How many s, p, d, f and g electrons does Bi⁶⁺ have?

The bismuth ion Bi⁶⁺ has 77 electrons and a fixed nucleus, with H = Σᵢ(−½∇ᵢ² − 83/rᵢ) + W (continuum, nonrelativistic, atomic units), where W sums 1/rᵢⱼ over 2926 pairs. Let n count the electrons with orbital angular momentum l. Bound ⟨n⟩ in an exact ground state, of energy E.

Bounds are rounded outwards (lower ones down, upper ones up). The gap and percentages come from the printed numbers.

The Hartree–Fock determinant [Xe] 4f¹⁴ 5d⁹ ²D gives E ≤ −20087. So for any number t, a lower bound L on H + tn gives, in the ground state, t⟨n⟩ ≥ L − E ≥ L + 20087. Smearing the 77 electrons to Gaussians of width s lowers their repulsion, and their difference from a screening charge (charges q shaped like exp(−r²/a²)) has a positive Coulomb energy. Dropping that square gives Onsager's inequality W ≥ Σᵢu(rᵢ) − D, with u(r) = maxₛ[Σq erf(r/√(a² + s²))/r − 1/(√(2π)s)] and D = ΣΣqq′/√(π(a² + a′²)). That leaves independent electrons, whose lowest levels we add up. At t = 0, (q, a) = (3.6, 0.025), (14.8, 0.093), (33.5, 0.29), (24.7, 0.78) gives D ≤ 7706.77 (the unrounded sum of self-energies near 207, 940, 1544, 312 and cross terms near 624, 468, 129, 1837, 525, 1122). At a few radii, with one term for each Gaussian and the smeared electron's self-energy last, adding the terms as rounded:

r | best s | u(r) | screened charge 83 − ru
0.01 | 0.013 | 138 + 177 + 130 + 36 − 31 = 450 | 78.5
0.03 | 0.018 | 100 + 171 + 130 + 36 − 22 = 415 | 70.6
0.1 | 0.037 | 35.9 + 124.7 + 124.4 + 35.5 − 10.8 = 309.7 | 52.0
0.3 | 0.088 | 12.0 + 49.3 + 93.6 + 33.9 − 4.5 = 184.3 | 27.7
1 | 0.31 | 3.60 + 14.80 + 33.47 + 22.43 − 1.29 = 73.01 | 10.0
3 | 1.2 | 1.20 + 4.93 + 11.16 + 8.21 − 0.33 = 25.17 | 7.5

Lower bounds on the filled levels of −½∇² − 83/r + u are 1s² −3008.74, 2s² −515.79, 2p⁶ −498.88, 3s² −127.71, 3p⁶ −119.23, 3d¹⁰ −102.94, 4s² −31.86, 4p⁶ −28.02, 4d¹⁰ −20.80, 4f¹⁴ −10.93, 5s² −8.21, 5p⁶ −6.83, 5d⁹ −4.49, so E ≥ −12733.21 − 7706.77 ≥ −20440. That gap, 353 or 1.8% of the upper bound's size, gets divided by t, so t can't be small, while a large t distorts the atom.

The term tn shifts every level of one l by t, so t > 0 bounds the count from below and t < 0 from above. Each time the screening is refitted and the levels are refilled. An l that the determinant leaves empty is only lowered. The table has the best t tried from a round series, and, if that gives information, a smaller and a larger one.

l | t | L | count
s | 200 | −19312 | ≥ 3.8
s | 500 | −18112 | ≥ 3.9
s | 1000 | −17056 | ≥ 3.0
s | −15 | −20703 | ≤ 41.1
s | −30 | −21105 | ≤ 34.0
s | −70 | −22648 | ≤ 36.6
p | 50 | −19644 | ≥ 8.8
p | 100 | −19044 | ≥ 10.4
p | 200 | −18272 | ≥ 9.0
p | −15 | −20922 | ≤ 55.7
p | −30 | −21539 | ≤ 48.4
p | −70 | −23666 | ≤ 51.2
d | 50 | −19693 | ≥ 7.8
d | 100 | −19193 | ≥ 8.9
d | 200 | −18931 | ≥ 5.7
d | −20 | −21167 | ≤ 54.0
d | −50 | −22674 | ≤ 51.8
d | −100 | −25602 | ≤ 55.2
f | 3000 | −20243 | ≥ −0.1 (no information)
f | −15 | −20831 | ≤ 49.6
f | −30 | −21330 | ≤ 41.5
f | −70 | −23178 | ≤ 44.2
g | −15 | −20587 | ≤ 33.4
g | −30 | −20968 | ≤ 29.4
g | −70 | −22604 | ≤ 36.0

With the s levels raised by 500, (q, a) = (3.5, 0.025), (14.2, 0.091), (33.3, 0.29), (25, 0.86) gives D ≤ 7309.40 and, per electron, the lower bounds 1s² −2519.46, 2p⁶ −508.15, 3p⁶ −126.43, 3d¹⁰ −110.52, 4p⁶ −32.61, 4d¹⁰ −25.42, 2s² −24.82, 4f¹⁴ −15.61, 5p⁶ −8.88, 5d¹⁰ −6.24, 6p⁵ −3.32, so H + tn ≥ −10801.92 − 7309.40 ≥ −18112. Compared with t = 0, the filling has 1 more in 5d and 5 more in 6p, with 2 fewer in 3s, 2 fewer in 4s and 2 fewer in 5s. Hence the s count is ≥ (−18112 + 20087)/500 ≥ 3.9.

With the p levels raised by 100, (q, a) = (3.3, 0.024), (13.4, 0.088), (30.9, 0.26), (28.7, 0.85) gives D ≤ 7295.81 and, per electron, the lower bounds 1s² −3018.30, 2s² −523.90, 2p⁶ −407.28, 3s² −134.58, 3d¹⁰ −110.05, 4s² −37.45, 4d¹⁰ −26.39, 3p⁶ −26.19, 4f¹⁴ −16.50, 5s² −10.71, 5d¹⁰ −6.45, 6s² −3.75, 5f⁹ −3.28, so H + tn ≥ −11747.62 − 7295.81 ≥ −19044. Compared with t = 0, the filling has 1 more in 5d, 9 more in 5f and 2 more in 6s, with 6 fewer in 4p and 6 fewer in 5p. Hence the p count is ≥ (−19044 + 20087)/100 ≥ 10.4.

With the d levels lowered by 50, (q, a) = (4.5, 0.028), (18.7, 0.11), (24.6, 0.34), (27.4, 1.5) gives D ≤ 6093.40 and, per electron, the lower bounds 1s² −3038.62, 2s² −546.51, 2p⁶ −529.33, 3d¹⁰ −183.19, 3s² −157.54, 3p⁶ −149.12, 4d¹⁰ −94.81, 5d¹⁰ −67.24, 6d¹⁰ −56.83, 4s² −55.57, 7d¹⁰ −52.98, 4p⁶ −51.77, 8d −51.71, so H + tn ≥ −16580.01 − 6093.40 ≥ −22674. Compared with t = 0, the filling has 1 more in 5d, 10 more in 6d, 10 more in 7d and 1 more in 8d, with 14 fewer in 4f, 2 fewer in 5s and 6 fewer in 5p. Hence the d count is ≤ (−22674 + 20087)/(−50) ≤ 51.8.

Taking the best rows, and that each count lies between 0 and 77:

l | determinant | certified
s | 2 + 2 + 2 + 2 + 2 | 3.9 to 34.0
p | 6 + 6 + 6 + 6 | 10.4 to 48.4
d | 10 + 10 + 9 | 8.9 to 51.8
f | 14 | 0.0 to 41.5
g | 0 | 0.0 to 29.4

The lower bounds account for 23.2 of the 77 electrons, or 30%. The table shows a positive mean count for s, p and d, and leaves that open for f and g.